How small can Bk³⁺ be?

The berkelium ion Bk³⁺ has 94 electrons and a fixed nucleus, with H = Σᵢ(−½∇ᵢ² − 97/rᵢ) + W (continuum, nonrelativistic, atomic units), where W sums 1/rᵢⱼ over 4371 pairs. What do bounds on energies prove about ⟨Σrᵢ⟩, ⟨Σrᵢ²⟩ and ⟨Σ1/rᵢ²⟩ in an exact ground state, of energy E?

Bounds are rounded outwards (lower ones down, upper ones up), as are the two percentages that pin ⟨Σ1/rᵢ²⟩. The gap and percentages come from the printed numbers.

The Hartree–Fock determinant [Rn] 5f⁸ ⁷F gives E ≤ −29098. So for an observable A and any number t, a lower bound L on H + tA gives, in the ground state, t⟨A⟩ ≥ L − E ≥ L + 29098. Smearing the 94 electrons to Gaussians of width s lowers their repulsion, and their difference from a screening charge (charges q shaped like exp(−r²/a²)) has a positive Coulomb energy. Dropping that square gives Onsager's inequality W ≥ Σᵢu(rᵢ) − D, with u(r) = maxₛ[Σq erf(r/√(a² + s²))/r − 1/(√(2π)s)] and D = ΣΣqq′/√(π(a² + a′²)). That leaves independent electrons, whose lowest levels we add up. At t = 0, (q, a) = (3.8, 0.022), (15.4, 0.08), (38.5, 0.25), (34.8, 0.8) gives D ≤ 11158.50 (the unrounded sum of self-energies near 262, 1183, 2365, 604 and cross terms near 796, 658, 186, 2549, 752, 1804). At a few radii, with one term for each Gaussian and the smeared electron's self-energy last, adding the terms as rounded:

r | best s | u(r) | screened charge 97 − ru
0.01 | 0.011 | 165 + 214 + 174 + 49 − 36 = 566 | 91.3
0.03 | 0.016 | 112 + 204 + 173 + 49 − 25 = 513 | 81.6
0.1 | 0.035 | 38.0 + 137.8 + 163.5 + 48.8 − 11.4 = 376.7 | 59.3
0.3 | 0.082 | 12.7 + 51.3 + 114.6 + 46.7 − 4.9 = 220.4 | 30.9
1 | 0.29 | 3.80 + 15.40 + 38.49 + 31.44 − 1.38 = 87.75 | 9.3
3 | 1.2 | 1.27 + 5.13 + 12.83 + 11.56 − 0.33 = 30.46 | 5.6

Lower bounds on the filled levels of −½∇² − 97/r + u are 1s² −4153.86, 2s² −734.54, 2p⁶ −713.81, 3s² −191.52, 3p⁶ −180.85, 3d¹⁰ −160.42, 4s² −51.34, 4p⁶ −46.24, 4d¹⁰ −36.56, 4f¹⁴ −23.11, 5s² −12.69, 5p⁶ −10.59, 5d¹⁰ −6.83, 6s² −3.12, 6p⁶ −2.53, 5f⁸ −2.37, so E ≥ −18398.86 − 11158.50 ≥ −29558. That gap, 460 or 1.6% of the upper bound's size, gets divided by t, so t can't be small, while a large t distorts the atom.

The virial theorem puts the kinetic energy at T ≤ 29558. Hardy's inequality gives ⟨Σ1/rᵢ²⟩ ≤ 8T ≤ 236464. Filling oscillator shells, 2 × 1.5 + 6 × 2.5 + 12 × 3.5 + 20 × 4.5 + 30 × 5.5 + 24 × 6.5 = 471, gives ⟨Σrᵢ²⟩ ≥ 471²/2T ≥ 3.7. Filling hydrogenic ones gives ⟨Σ1/rᵢ⟩ ≤ 2√((2/2 + 8/8 + 18/18 + 32/32 + 34/50)T) ≤ 744, so ⟨Σrᵢ⟩ ≥ 94²/744 ≥ 11.8. Adding tA to the one-electron potential, and refitting the screening, gives, around the best t:

A | t | L | ⟨A⟩
Σ1/rᵢ² | −0.02 | −30661 | ≤ 78150
Σ1/rᵢ² | −0.05 | −32810 | ≤ 74240
Σ1/rᵢ² | −0.1 | −39841 | ≤ 107430
Σ1/rᵢ² | 0.03 | −28210 | ≥ 29600
Σ1/rᵢ² | 0.07 | −26788 | ≥ 33000
Σ1/rᵢ² | 0.15 | −24686 | ≥ 29413
Σrᵢ | 50 | −27720 | ≥ 27.5
Σrᵢ | 100 | −26149 | ≥ 29.4
Σrᵢ | 200 | −23318 | ≥ 28.9
Σrᵢ² | 50 | −28516 | ≥ 11.6
Σrᵢ² | 100 | −27779 | ≥ 13.1
Σrᵢ² | 200 | −26564 | ≥ 12.6

With the term 100r², (q, a) = (2.6, 0.018), (8.7, 0.057), (26, 0.15), (57.1, 0.41) gives D ≤ 13771.94 and, per electron, the lower bounds 1s² −4107.97, 2s² −690.28, 2p⁶ −669.49, 3s² −149.70, 3p⁶ −138.83, 3d¹⁰ −117.84, 4s² −10.76, 4p⁶ −5.64, 4d¹⁰ 4.04, 4f¹⁴ 17.38, 5s² 40.97, 5p⁶ 43.54, 5d¹⁰ 48.16, 5f¹⁴ 53.66, 5g² 56.53, so H + tA ≥ −14006.78 − 13771.94 ≥ −27779. Hence ⟨Σrᵢ²⟩ ≥ (−27779 + 29098)/100 ≥ 13.1. Compared with t = 0, this filling has 6 more in 5f and 2 more in 5g, with 2 fewer in 6s and 6 fewer in 6p.

With the term 100r, (q, a) = (2.4, 0.017), (9.7, 0.057), (28.2, 0.16), (53.8, 0.42) gives D ≤ 13804.28 and, per electron, the lower bounds 1s² −4102.47, 2s² −681.87, 2p⁶ −661.73, 3s² −135.68, 3p⁶ −125.35, 3d¹⁰ −105.57, 4s² 9.73, 4p⁶ 14.70, 4d¹⁰ 24.05, 4f¹⁴ 36.76, 5s² 62.34, 5p⁶ 64.80, 5d¹⁰ 69.27, 5f¹⁴ 74.75, 5g² 79.01, so H + tA ≥ −12344.72 − 13804.28 ≥ −26149. Hence ⟨Σrᵢ⟩ ≥ (−26149 + 29098)/100 ≥ 29.4.

The term −0.05/r² lowers the effective l of s states to √(¼ − 0.1) − ½ = −0.11. Then (q, a) = (3.4, 0.018), (15, 0.074), (38.4, 0.24), (35.6, 0.78) gives D ≤ 11358.44 and, per electron, the lower bounds 1s² −5396.27, 2s² −859.45, 2p⁶ −743.13, 3s² −219.31, 3p⁶ −186.68, 3d¹⁰ −162.36, 4s² −58.83, 4p⁶ −47.64, 4d¹⁰ −36.88, 4f¹⁴ −22.97, 5s² −14.72, 5p⁶ −10.92, 5d¹⁰ −6.87, 6s² −3.52, 6p⁶ −2.62, 5f⁸ −2.34, so H + tA ≥ −21451.54 − 11358.44 ≥ −32810. Hence ⟨Σ1/rᵢ²⟩ ≤ (−32810 + 29098)/(−0.05) ≤ 74240.

For comparison, per electron in the determinant's (not canonical) orbitals:

subshell | ⟨1/r²⟩ | ⟨r⟩ | ⟨r²⟩
1s | 18638 | 0.0156 | 0.000324
2s | 2123 | 0.0650 | 0.00495
2p | 710 | 0.0548 | 0.00363
3s | 503 | 0.161 | 0.0296
3p | 169 | 0.153 | 0.0269
3d | 99.1 | 0.132 | 0.0202
4s | 140 | 0.340 | 0.130
4p | 46.8 | 0.339 | 0.130
4d | 26.5 | 0.333 | 0.127
4f | 16.6 | 0.316 | 0.116
5s | 37.4 | 0.693 | 0.535
5p | 12.2 | 0.719 | 0.579
5d | 6.14 | 0.792 | 0.710
5f | 2.56 | 1.05 | 1.31
6s | 6.74 | 1.57 | 2.73
6p | 2.03 | 1.73 | 3.36
sum over all 94 | 50107 | 49.1 | 52.1

So ⟨Σ1/rᵢ²⟩, of which 1s supplies 74%, is pinned between 65% and 149% of the determinant's value. The bound on ⟨Σrᵢ⟩ reaches 60% (from T alone, 24%), and that on ⟨Σrᵢ²⟩, of which 6p supplies 39%, reaches 25% (from T alone, 7.1%). Neither gets an upper bound, since for t < 0 the energy is unbounded below.